Extending a lower bound as orbitals are added: two C–Cl σ bonds of chloroform with its C–Cl4 bond stretched to 2.00 Å

Chloroform (CHCl₃, SMILES ClC(Cl)Cl, with its heavy atoms numbered from the left), with its C–Cl4 bond stretched from 1.77 to 2.00 Å. Bond lengths in Å: Cl1–C 1.77. We keep 4 electrons in 4 localized RHF/6-31G* orbitals, and freeze the other 54. Filled in the mean field: 1 = σ(Cl1–C), 2 = σ(C–Cl4). Empty: 3 = σ*(C–Cl4), 4 = σ*(Cl1–C).

Let a_p and b_p remove an up and a down electron from orbital p, and E_pq = a_p†a_q + b_p†b_q. Then H = Σ h_pq E_pq + ½ Σ (pq|rs) (E_pq E_rs − δ_qr E_ps) is defined by these rounded integrals, with h_pq = h_qp and (pq|rs) = (qp|rs) = (rs|pq). Any others are set to zero. That can drop small repulsion integrals, apart from their mean field, which we add to h. With that and the rounding, this H is only a model of the active space. Energies are in millihartree.
h11 = −2138, h22 = −1885, h33 = −1422, h44 = −1369, h12 = −100, h13 = −31, h14 = 170, h23 = −194, h24 = 38, h34 = 42
(11|11) = 645, (11|22) = 328, (11|33) = 366, (11|44) = 546, (22|22) = 555, (22|33) = 490, (22|44) = 334, (33|33) = 494, (33|44) = 378, (44|44) = 520
(12|12) = 11, (13|13) = 16, (14|14) = 136, (23|23) = 137, (24|24) = 13, (34|34) = 23
(11|12) = 10, (11|13) = −6, (11|14) = −22, (11|23) = 99, (11|24) = −28, (11|34) = −2, (22|12) = 19, (22|13) = 24, (22|14) = −78, (22|23) = 7, (22|24) = 4, (22|34) = −11, (33|12) = 16, (33|13) = 15, (33|14) = −99, (33|23) = 54, (33|24) = 2, (44|12) = 10, (44|13) = −4, (44|14) = −43, (44|23) = 106, (44|24) = −19, (44|34) = 5
(12|13) = 11, (12|14) = −14, (12|23) = 12, (12|24) = −9, (12|34) = −12, (13|14) = −5, (13|24) = −9, (13|34) = −17, (14|23) = −46, (14|24) = −2, (14|34) = −6, (23|24) = −10, (23|34) = 8, (24|34) = 14

We have numbered the empty orbitals roughly in order of falling occupation, from a preliminary diagonalization of the whole active space. We begin with orbitals 1 to 3, dropping every term of H that has another, and then bring back orbital 4. H, E₀, the operators and the sums over orbitals always refer to the orbitals kept so far.

E₀ is the lowest energy of this finite-basis H for 4 electrons with total spin 0. ⟨H⟩ is linear in the moments γ_pq = ⟨E_pq⟩ and Γ(pq|rs) = ⟨E_pq E_rs⟩ − δ_qr γ_ps, the spin-free one- and two-electron reduced density matrices (RDMs). As H is real, we can take the state to be real, with γ_pq = γ_qp and Γ(pq|rs) = Γ(rs|pq) = Γ(qp|sr). Minimizing ⟨H⟩ over all values of the moments that meet a chosen set of necessary conditions is a semidefinite program, and gives a lower bound (the variational 2-RDM method, or bootstrap).

Our operators are the excitations E_pq, the triplet excitations M_pq = √6 b_p†a_q, the singlet pairs S_pq = b_q a_p + b_p a_q, the triplet pairs T_pq = √6 a_q a_p, the hole pairs S† and T†, and c_p = √2 a_p and c†. The square roots only clear fractions. Averaging a state over all directions of its spin leaves γ and Γ unchanged, so we always do so, for trial states too. Then γ and Γ determine the averages of our operators' products. Normal ordering gives
⟨E_pq†E_rs⟩ = δ_pr γ_qs + Γ(qp|rs)
⟨M_pq†M_rs⟩ = 3δ_pr γ_qs − Γ(qp|rs) − 2Γ(qs|rp)
⟨T_pq†T_rs⟩ = Γ(pr|qs) − Γ(ps|qr)
For holes, add 2δ_pq w_rs + 2δ_rs w_pq − δ_ps w_rq − δ_rq w_ps to each Γ(pq|rs), where w = δ − γ.

The N-representability conditions that we impose are:
- Sum rules, two for the number of electrons and one for the total spin: Σ γ_pp = 4, Σ_r Γ(pq|rr) = 3γ_pq and Σ_r Γ(pr|rq) = 0.
- Box bounds: 0 ≤ γ_pp ≤ 2, 0 ≤ Γ(pp|qq) ≤ 4, and any other γ is within ±1 and Γ within ±2.
- ⟨A†A⟩ ≥ 0 for each single operator A above.
- The square O†O has ⟨O†O⟩ ≥ 0 for every real combination O of the operators in a chosen basis, so that their moment matrix ⟨A†B⟩ is positive semidefinite. It has a block for each type of operator, and the constant 1 counts as type E. Complete blocks give the P (S, T), Q (S†, T†) and G (E, M) conditions. With only two holes, as at the start, Q alone would already be exact.

This H is small enough to diagonalize, so we do that first. To make a trial state, we take the main kets of the exact lowest state, and optimize and round their amplitudes. This trial state, which we don't normalize, gives an upper bound. In its kets, pq creates the singlet pair a_p†b_q† + a_q†b_p†, and pp creates a_p†b_p†.
ψ = 100|11 22⟩ − 14|11 33⟩ + |11 23⟩ − |12 33⟩ − |22 33⟩
Its energy is U ≈ −5574.644, and its correlation energy, counted from its first ket, is 18.6. The orbitals hold 2.00, 1.96 and 0.04 electrons. By the gap we mean U minus the lower bound, and by a gain or loss a rise or fall of the lower bound. We also solve with complete blocks beforehand, and use that bound and E₀ to judge our progress and decide when to stop.

We start with these operators in the basis:
Complete blocks: E, S, S†, T
The bound is then −5574.678.

At each step we look for single operators or small groups that would rule out the current minimizer, and shortlist them, mainly by cheap estimates that use ψ. We try each candidate by solving again, and keep the one that raises the bound most per operator. Those that we show or work through are picked afterwards: the winner, and a sample that favours large gains and violations. Choices are made before rounding, and ties or very near ties are broken arbitrarily. Gains, losses and computed bounds follow from the rounded gaps, so a very small gain or loss shows as zero. Moments, matrix entries, weights and other diagnostics are each rounded from unrounded values, so they can disagree in the last digits, or show as zero when small. Numbers are computed in floating point unless they are called proved. Proved bounds are rounded outwards, and the windows between them come from the printed numbers, as do percentages. By the minimizer we mean the optimal moments, taken near their analytic centre if they aren't unique.

We add nothing here, and accept this gap against the 0.034 that complete blocks would leave. We try removing each operator in turn, and drop 19 that add little. We keep these, with a gap of 0.034:
Complete blocks: S†

The sum-of-squares certificate for the conditions that we chose, rounded to rational numbers and verified in exact arithmetic, proves E₀ ≥ −5574.679.

With the trial state, we have proved −5574.679 ≤ E₀ ≤ −5574.644, a window of 0.035, or 0.19% of ψ's correlation energy. Our earlier diagonalization gave E₀ ≈ −5574.678, so the lower bound is off by 0.001 and the upper by 0.034.

Now bring back orbital 4, σ*(Cl1–C). That can lower E₀, so the last lower bound need not hold.

As before, we first diagonalize H, solve with complete blocks, and make a trial state:
ψ = 500|11 22⟩ − 66|11 33⟩ − 46|22 44⟩ + 9|14 23⟩ + 7|33 44⟩ + 6|11 23⟩ + 5|11 34⟩ − 5|12 34⟩ − 4|11 44⟩ − 4|22 33⟩ − 3|12 33⟩ − 3|12 44⟩
Its energy is U ≈ −5591.149, and its correlation energy, counted from its first ket, is 35. The orbitals hold 1.98, 1.96, 0.04 and 0.02 electrons.

With the basis that we have, the bound is −8145.

No operator in the basis acts on the new orbital yet. So for as long as box bounds account for over 30% of the gap, we try whole classes of operators that do, and keep the class that gains most per operator if it closes at least a fifth of the gap. The gap is 2554.
The off-diagonal moments that lower the minimizer's energy most, relative to ψ, are Γ(14|33) = 2 (0.00 in ψ; coefficient −198 in ⟨H⟩, counting every term with this moment), γ23 = 1 (0.02 in ψ; coefficient −388 in ⟨H⟩), Γ(14|22) = 2 (0.00 in ψ; coefficient −156 in ⟨H⟩) and Γ(14|14) = −2 (−0.18 in ψ; coefficient 136 in ⟨H⟩).
add | gain
E14, E24, E34 | 89
E14, E24, E34, E41, E42, E43, E44 | 836
E41, E42, E43 | 0
M14, M24, M34 | 175
M14, M24, M34, M41, M42, M43, M44 | 965
M41, M42, M43 | 135
S14, S24, S34, S44 | 436
S14†, S24†, S34†, S44† | 1998
T14, T24, T34 | 8
T14†, T24†, T34† | 63
We keep S14†, S24†, S34† and S44†.

We try the classes once more, but the one that gains most per operator would close less than a fifth of the gap, so we leave it out.

The dual solution is a certificate: it writes ⟨H⟩ as the bound plus nonnegative terms, such as weighted squares. A term's slack is its value in ψ, so the slacks add up to the gap and show where the bound, or ψ, falls short. In a tight certificate, an operator's square can therefore have a large weight only if the operator nearly annihilates ψ. A certificate's split into squares isn't unique, so squares that we quote in different places can come from different splits.

Step 1. The gap is 556. We try 22 candidates, and show 12.
Terms with most slack, taking at most one from each block: 74(2 − Γ(14|23)) has 141; 68(2 + Γ(12|34)) has 137; the square of S34† − 0.72 S33† − 0.64 S13† − 0.56 S44† + … with weight 15 has 71.
(a) The minimizer has Γ(14|23) = 2 (0.09 in ψ; coefficient −92 in ⟨H⟩), γ22 = 1.96, γ44 = 0.03, Γ(14|41) = 0.00 and Γ(23|32) = 0.01. For O = E14 − 0.6 E32,
⟨O†O⟩ = [γ44 + Γ(14|41)] + 0.36[γ22 + Γ(23|32)] − 1.2Γ(14|23) = 0.03 + 0.71 − 2.40 = −1.66, against 0.62 in ψ.
Adding E14 and E32 would constrain Γ(14|23), whose box-bound term has slack 141. They gain 125.
(b) The minimizer has Γ(14|32) = 1.99 (−0.02 in ψ; coefficient −92 in ⟨H⟩), γ11 = 1.97, Γ(11|22) = 3.86, Γ(12|21) = −1.93, Γ(12|34) = −2, Γ(33|44) = 0.03 and Γ(34|43) = 0.02. For O = M21 + M34,
⟨O†O⟩ = [3γ11 − 2Γ(11|22) − Γ(12|21)] + [3γ44 − 2Γ(33|44) − Γ(34|43)] − 2[Γ(12|34) + 2Γ(14|32)] = 0.12 + 0.01 − 3.96 = −3.83, against 0.20 in ψ.
Adding M21 and M34 would constrain Γ(12|34), whose box-bound term has slack 137. They gain 127.
(c) The minimizer has Γ(13|22) = −2 (0.00 in ψ; coefficient 48 in ⟨H⟩) and Γ(12|23) = 1.98 (0.00 in ψ; coefficient 24 in ⟨H⟩). For A = T12†, B = T13† and C = T23†,
⟨A†A⟩ = 6 − 3γ11 − 3γ22 + Γ(11|22) − Γ(12|21) = 0.01
⟨A†B⟩ = −3γ23 + Γ(11|23) − Γ(12|31) = 3.77, ⟨B†B⟩ = 6 − 3γ11 − 3γ33 + Γ(11|33) − Γ(13|31) = 0.08
⟨A†C⟩ = 3γ13 + Γ(12|23) − Γ(13|22) = 3.95, ⟨B†C⟩ = −3γ12 + Γ(12|33) − Γ(13|32) = −4.00, ⟨C†C⟩ = 6 − 3γ22 − 3γ33 + Γ(22|33) − Γ(23|32) = 0
So O = A − B − C has ⟨O†O⟩ = −23, against 0.1 in ψ.
Adding T12†, T13† and T23† would constrain Γ(11|23) and Γ(13|22), whose box-bound terms have slack 16 + 10 = 26. They gain 70.
Gains from other candidates: E12 and E43 → 133; E21, E24 and E34 → 196; E23 and E41 → 119; T12 and T34 → 112; T13 and T24 → 132; T13, T24 and T34 → 196; T14, T24 and T34 → 70; T12†, T13† and T24† → 196; T13† and T24† → 132.
We keep E12 and E43. Since E43 takes an electron from the nearly empty σ*(C–Cl4), it nearly annihilates ψ, and its square averages to only 0.038 there. The new certificate has E43 in the square of E12 + 0.67 E43, with weight 50.

Step 2. The gap is 423. We try 22 candidates.
Off the diagonal, the energy is lowered most by Γ(23|44) = −1.98 (0.00 in ψ; coefficient 212 in ⟨H⟩), Γ(14|33) = 2 (0.00 in ψ; coefficient −198 in ⟨H⟩) and Γ(14|23) = 2 (0.09 in ψ; coefficient −92 in ⟨H⟩).
As a check, we then solve for each operator not yet in block E, with these gains: the constant → 11; E11 → 13; E13 → 61; E14 → 33; E21 → 12; E22 → 0; E23 → 30; E24 → 3; E31 → 0; E32 → 34; E33 → 15; E34 → 23; E41 → 33; E42 → 60; E44 → 29.
The best of these is also the best of our candidates. We keep E13, which moves an electron from σ*(C–Cl4) to σ(Cl1–C). Since E13 puts an electron into the nearly full σ(Cl1–C), it nearly annihilates ψ, and its square averages to only 0.0007 there. The new certificate has E13 in the square of E13 + 0.6 E43 + 0.18 E12, with weight 22, and its cross terms with E13 supply 8.0 of the coefficient 22 of Γ(12|31) in ⟨H⟩.

Step 3. The gap is 362. We try 23 candidates, and show 9.
Terms with most slack: 74(2 − Γ(14|23)) has 141; the square of S34† − 0.88 S13† − 0.65 S33† + 0.56 S24† + … with weight 17 has 74.
(a) The minimizer has Γ(12|23) = 1.99 (0.00 in ψ; coefficient 24 in ⟨H⟩), γ22 = 1.95, γ33 = 0.06, Γ(11|33) = 0.11, Γ(13|22) = −2, Γ(13|31) = −0.04 and Γ(22|22) = 1.94. For O = M13 + M22,
⟨O†O⟩ = [3γ33 − 2Γ(11|33) − Γ(13|31)] + [3γ22 − 3Γ(22|22)] − 2[2Γ(12|23) + Γ(13|22)] = 0.00 + 0.03 − 3.96 = −3.93, against 0.02 in ψ.
Adding M13 and M22 would constrain Γ(13|22), whose box-bound term has slack 17. They gain 39.
(b) The minimizer has Γ(13|44) = 2 (0.00 in ψ; coefficient −8 in ⟨H⟩), γ44 = 0.04 and Γ(44|44) = 0. For O = E13 − E44,
⟨O†O⟩ = [γ33 + Γ(13|31)] + [γ44 + Γ(44|44)] − 2Γ(13|44) = 0.02 + 0.04 − 4.00 = −3.94, against 0.04 in ψ.
Adding E44 would constrain Γ(13|44) and Γ(12|44), whose box-bound terms have slack 23 + 16 = 39. It gains 68.
(c) The minimizer has Γ(13|24) = −1.91 (−0.02 in ψ; coefficient −18 in ⟨H⟩) and Γ(24|42) = −0.04. For O = E13 + 0.6 E42,
⟨O†O⟩ = [γ33 + Γ(13|31)] + 0.36[γ22 + Γ(24|42)] + 1.2Γ(13|24) = 0.02 + 0.69 − 2.29 = −1.58, against 0.68 in ψ.
Adding E42 gains 106.
Gains from other candidates: E14 → 35; E23 → 45; E34 → 25; E41 → 35; T12†, T23† and T34† → 181; T12† and T34† → 115.
We keep E42, which moves an electron from σ(C–Cl4) to σ*(Cl1–C).

Step 4. The gap is 255.9. We try 22 candidates, and show 11.
Slack in each block or other part of the certificate, leaving out any that rounds to zero: box bounds 116, single operators 4, E 24, S† 112.
Terms with most slack: the square of S34† − 0.75 S12† − 0.61 S13† − 0.53 S33† + … with weight 23 has 81; 16(2 − Γ(13|44)) has 32; 16(2 + Γ(24|33)) has 32.
(a) The minimizer has Γ(13|22) = −2 (0.00 in ψ; coefficient 48 in ⟨H⟩) and Γ(12|23) = 1.97 (0.00 in ψ; coefficient 24 in ⟨H⟩). For A = T12† and B = T23†,
⟨A†A⟩ = 6 − 3γ11 − 3γ22 + Γ(11|22) − Γ(12|21) = 0.07
⟨A†B⟩ = 3γ13 + Γ(12|23) − Γ(13|22) = 3.92, ⟨B†B⟩ = 6 − 3γ22 − 3γ33 + Γ(22|33) − Γ(23|32) = 0.14
So O = A − B has ⟨O†O⟩ = −7.6, against less than 0.01 in ψ.
Adding T12† and T23† would constrain Γ(13|22), whose box-bound term has slack 8. They gain 38.1.
(b) The minimizer has Γ(13|44) = 2 (0.00 in ψ; coefficient −8 in ⟨H⟩), Γ(14|43) = −1.92 (0.00 in ψ; coefficient −12 in ⟨H⟩), Γ(11|44) = 0.07, Γ(14|41) = −0.07, Γ(33|44) = 0.09 and Γ(34|43) = 0.02. For O = T14 − T34,
⟨O†O⟩ = [Γ(11|44) − Γ(14|41)] + [Γ(33|44) − Γ(34|43)] − 2[Γ(13|44) − Γ(14|43)] = 0.14 + 0.07 − 7.84 = −7.63, against less than 0.01 in ψ.
Adding T14 and T34 would constrain Γ(13|44), whose box-bound term has slack 32. They gain 38.1.
(c) The minimizer has Γ(12|44) = 2 (0.00 in ψ; coefficient 20 in ⟨H⟩), γ22 = 1.93, γ44 = 0.07, Γ(12|21) = −1.84 and Γ(44|44) = 0.02. For O = E12 − E44,
⟨O†O⟩ = [γ22 + Γ(12|21)] + [γ44 + Γ(44|44)] − 2Γ(12|44) = 0.09 + 0.09 − 4.00 = −3.82, against 0.05 in ψ.
Adding E44 would constrain Γ(13|44) and Γ(12|44), whose box-bound terms have slack 32 + 16 = 48. It gains 67.7.
Gains from other candidates: the constant → 12.6; E11 → 21.5; E14 → 41.5; E22 → 34.2; E23 → 44.4; M21 and M23 → 37.1; T12† and T14† → 29.8; T14† and T23† → 11.5.
We keep E44, which counts the electrons in σ*(Cl1–C).

Step 5. The gap is 188.2. We try 22 candidates, and show 8.
Slack by part: box bounds 60, single operators 4, E 25, S† 99.
Terms with most slack: the square of S34† − 0.94 S12† − 0.85 S44† − 0.77 S11† + … with weight 12 has 63; 16(2 + Γ(24|33)) has 32; the square of E13 + 0.32 E42 − 0.19 E12 − 0.08 E43 + … with weight 116 has 22.
(a) The minimizer has Γ(12|43) = 2 (0.00 in ψ; coefficient −24 in ⟨H⟩), γ22 = 1.93, γ44 = 0.06, Γ(12|21) = −1.84 and Γ(34|43) = 0.02. For O = E12 − E34,
⟨O†O⟩ = [γ22 + Γ(12|21)] + [γ44 + Γ(34|43)] − 2Γ(12|43) = 0.09 + 0.08 − 4.00 = −3.83, against 0.04 in ψ.
Adding E34 gains 50.5.
(b) The minimizer has Γ(12|41) = −1.91 (0.00 in ψ; coefficient −28 in ⟨H⟩) and Γ(11|24) = 1.90 (0.00 in ψ; coefficient −56 in ⟨H⟩). For A = T12† and B = T14†,
⟨A†A⟩ = 6 − 3γ11 − 3γ22 + Γ(11|22) − Γ(12|21) = 0.06
⟨A†B⟩ = −3γ24 + Γ(11|24) − Γ(12|41) = 3.84, ⟨B†B⟩ = 6 − 3γ11 − 3γ44 + Γ(11|44) − Γ(14|41) = 0.23
So O = A − B has ⟨O†O⟩ = −7.4, against less than 0.01 in ψ.
Adding T12† and T14† gains 29.6.
(c) The minimizer has Γ(12|41) = −1.91 (0.00 in ψ; coefficient −28 in ⟨H⟩), γ24 = −0.01 and Γ(14|41) = −0.06. For O = E12 + E14,
⟨O†O⟩ = [γ22 + Γ(12|21)] + [γ44 + Γ(14|41)] + 2[γ24 + Γ(12|41)] = 0.09 + 0.00 − 3.84 = −3.75, against 0.04 in ψ.
Adding E14 gains 56.0.
Gains from other candidates: E23 → 40.2; M23 and M43 → 32.3; M34 and M43 → 27.1; T23 and T34 → 29.6; T14† and T23† → 11.4.
We keep E14, which moves an electron from σ*(Cl1–C) to σ(Cl1–C).

If a square averages to −v at the minimizer, forcing it up to zero should raise the bound by about kv²/2, where k is its stiffness. A new operator often gains more than that, since it allows other squares too. One extra solve gives the stiffness of every square: 1/k = gᵀ(∇²Φ)⁻¹g, where g is the gradient of that average with respect to the independent moments, and Φ = −μ Σ log det is the interior-point solver's barrier, summed over the blocks and scalar inequalities, at the central path's point with μ = gap/200. These estimates can be a poor guide, so we leave them out at steps where box bounds account for much of the gap.

Step 6. The gap is 132.2. We try 22 candidates, and show 8.
Terms with most slack: the square of S12† − 0.84 S34† + 0.76 S13† + 0.72 S11† + … with weight 19 has 63; the square of E13 − 0.3 E14 + 0.25 E42 + 0.18 E43 + … with weight 147 has 17.
Off the diagonal, the energy is lowered most by Γ(14|23) = 0.80 (0.09 in ψ; coefficient −92 in ⟨H⟩), Γ(12|43) = 2 (0.00 in ψ; coefficient −24 in ⟨H⟩), γ34 = −0.50 (0.00 in ψ; coefficient 84 in ⟨H⟩) and Γ(34|34) = −1.57 (0.00 in ψ; coefficient 23 in ⟨H⟩).
add | lowest eigenvector of the enlarged matrix | eigenvalue −v | eigenvector's square in ψ | k | kv²/2 | gain
1 | 0.9 E43 + 0.1 E44 − 0.1 E14 + 0.4 + … | −0.18 | 0.18 | 340 | 5.5 | 8.9
E24 | 0.7 E13 + 0.7 E24 + 0.04 E43 + 0.03 E42 + … | −1.9 | <0.01 | 30 | 54 | 17.5
E34 | 0.7 E34 − 0.5 E12 + 0.4 E43 − 0.09 E44 + … | −2.5 | 0.02 | 31 | 97 | 51.4
M12, M34 | 0.7 M34 − 0.7 M12 | −2.0 | 0.05 | 29 | 58 | 11.9
M12, M34, M43 | 0.7 M34 − 0.6 M43 − 0.3 M12 | −5.0 | 0.09 | 7.1 | 89 | 32.5
M34, M43 | 0.7 M34 − 0.7 M43 | −4.6 | 0.09 | 5.9 | 62 | 19.0
S33, S44 | 0.7 S44 + 0.7 S33 | −3.0 | 0.06 | 14 | 63 | 19.0
T23†, T24† | 0.7 T23† − 0.7 T24† | −1.4 | 0.05 | 24 | 24 | 14.4
We keep E34, which moves an electron from σ*(Cl1–C) to σ*(C–Cl4). The new certificate has E34 in the square of E34 − 0.82 E44 − 0.63 E14 + 0.4 E43 + …, with weight 24, and its cross terms with E34 supply 19 of the coefficient 23 of Γ(34|34) in ⟨H⟩.

Step 7. The gap is 80.8. We try 22 candidates, and show 7.
Slack by part: box bounds 1, single operators 2, E 28, S† 50.
Terms with most slack: the square of S12† − 0.71 S24† − 0.43 S34† + 0.41 S13† + … with weight 88 has 31; the square of E13 − 0.36 E44 − 0.29 E14 + 0.27 E42 + … with weight 132 has 19.
Off the diagonal, the energy is lowered most by Γ(14|23) = 0.94 (0.09 in ψ; coefficient −92 in ⟨H⟩), Γ(14|33) = 0.25 (0.00 in ψ; coefficient −198 in ⟨H⟩) and γ34 = −0.40 (0.00 in ψ; coefficient 84 in ⟨H⟩).
add | eigenvector | −v | in ψ | k | kv²/2 | gain
E21 | 0.6 E21 − 0.6 E44 + 0.4 E34 − 0.4 E43 + … | −0.24 | 0.041 | 410 | 12 | 9.3
E24 | 0.7 E24 + 0.5 E13 + 0.4 E14 + 0.2 E34 + … | −0.24 | 0.020 | 320 | 9.2 | 8.6
E32 | 0.9 E14 − 0.4 E32 + 0.2 E12 + 0.1 E34 + … | −0.42 | 0.28 | 190 | 17 | 19.8
E33 | 0.7 E33 + 0.6 E34 + 0.4 E43 − 0.2 E14 + … | −0.88 | 0.049 | 50 | 19 | 21.0
M43, M44 | 0.7 M43 + 0.7 M44 | −1.6 | 0.05 | 12 | 15 | 12.1
S33, S34 | 0.8 S33 + 0.7 S34 | −0.69 | 0.037 | 60 | 14 | 9.8
T23†, T24† | 0.7 T23† − 0.7 T24† | −0.91 | 0.048 | 44 | 18 | 13.4
We keep E33, which counts the electrons in σ*(C–Cl4). The new certificate has E33 in the square of E14 − 0.68 E33 + 0.45 E44 − 0.36 E34 + …, with weight 38, and its cross terms with E33 supply −51 of the coefficient −198 of Γ(14|33) in ⟨H⟩.

Step 8. The gap is 59.8. We try 22 candidates.
Slack by part: single operators 3, E 21, S† 36.
Terms with most slack: the square of S12† − 0.72 S24† + 0.36 S13† − 0.33 S34† + … with weight 112 has 22; the square of E13 + 0.21 E42 − 0.14 E44 − 0.11 E14 + … with weight 176 has 14.
As a check, we then solve for each operator not yet in block E, with these gains: the constant → 0.4; E11 → 0.5; E21 → 2.4; E22 → 0.4; E23 → 8.3; E24 → 6.0; E31 → 0.1; E32 → 16.6; E41 → 3.9.
The best of these is also the best of our candidates. We keep E32, which moves an electron from σ(C–Cl4) to σ*(C–Cl4). The new certificate has E32 in the square of E14 − 0.26 E44 − 0.2 E32 + 0.14 E13 + …, with weight 127, and its cross terms with E32 supply −50 of the coefficient −92 of Γ(14|23) in ⟨H⟩.

In tables, O combines the new operators, and perhaps some already in the basis, so that its square has a negative average at the minimizer.

Steps 9 to 13, showing only what we keep:
step | gap | add | O | ⟨O†O⟩ | in ψ | gain
9 | 43.2 | E23 | E23 − 0.7 E33 + 0.7 E44 + 0.3 E32 | −0.41 | 0.11 | 19.7
10 | 23.54 | E41 | E14 − 0.9 E23 − 0.3 E32 + 0.3 E41 | −0.15 | 0.095 | 12.39
11 | 11.15 | E24 | E24 + 0.7 E43 | −0.11 | 0.019 | 2.98
12 | 8.17 | E22 | E23 − 0.9 E14 + 0.2 E32 − 0.2 E41 − 0.1 E22 | −0.035 | 0.043 | 1.74
13 | 6.43 | 1 | E12 + E33 + 0.7 E22 − 0.7 E44 − 0.6 E43 − 1.4 | −0.028 | 0.034 | 1.46

With 18 operators added, the gap is 4.97. We stop here to keep the program small. We try removing each operator in turn, and drop E44, which adds little. The gap is then 5.02.

The sum-of-squares certificate for the conditions that we chose, rounded to rational numbers and verified in exact arithmetic, proves E₀ ≥ −5596.18. These are some of its main squares:
weight | operator | slack
319 | E14 − 0.18 E23 − 0.17 E33 + 0.21 + … | 0.4
194 | E23 − 0.33 E22 − 0.29 E33 + 0.63 + … | 0.2
140 | S11† + 0.11 S44† + 0.09 S14† + 0.07 S12† + … | 0.4
138 | S22† + 0.14 S33† − 0.13 S23† + 0.1 S13† + … | 0.2
103 | E33 + 0.97 E22 + 0.25 E13 − 1.95 + … | 0.1
The sum E22 + E33 counts the electrons in σ(C–Cl4) and σ*(C–Cl4) together, and that number fluctuates much less than its parts: its variance is 0.00083 in ψ, against 0.071 for E22 alone.
To see why S11† and S44† go together, note that S11†|22 44⟩ = S44†|11 22⟩. These kets have amplitudes −46 and 500 in ψ, so they cancel in S11† + 0.092 S44†. Its square averages to 0.00028 in ψ, against 0.034 for S11† alone.
Note that S22†|11 33⟩ = S33†|11 22⟩. These kets have amplitudes −66 and 500 in ψ, so they cancel in S22† + 0.13 S33†. Its square averages to 0.0011 in ψ, against 0.070 for S22† alone.

With the trial state, we have proved −5596.18 ≤ E₀ ≤ −5591.14, a window of 5.04, or 14% of ψ's correlation energy. Our earlier diagonalization gave E₀ ≈ −5591.29, so the lower bound is off by 4.89 and the upper by 0.15.

Here is a summary, with the gaps that complete blocks would leave, alone and with the T1 and T2 conditions (⟨O†O + OO†⟩ ≥ 0 for every cubic O):
orbitals | operators kept | gap | with P, Q and G | with T1 and T2 too
3 | 6 | 0.034 | 0.034 | 0.034
4 | 23 | 5.02 | 0.991 | 0.137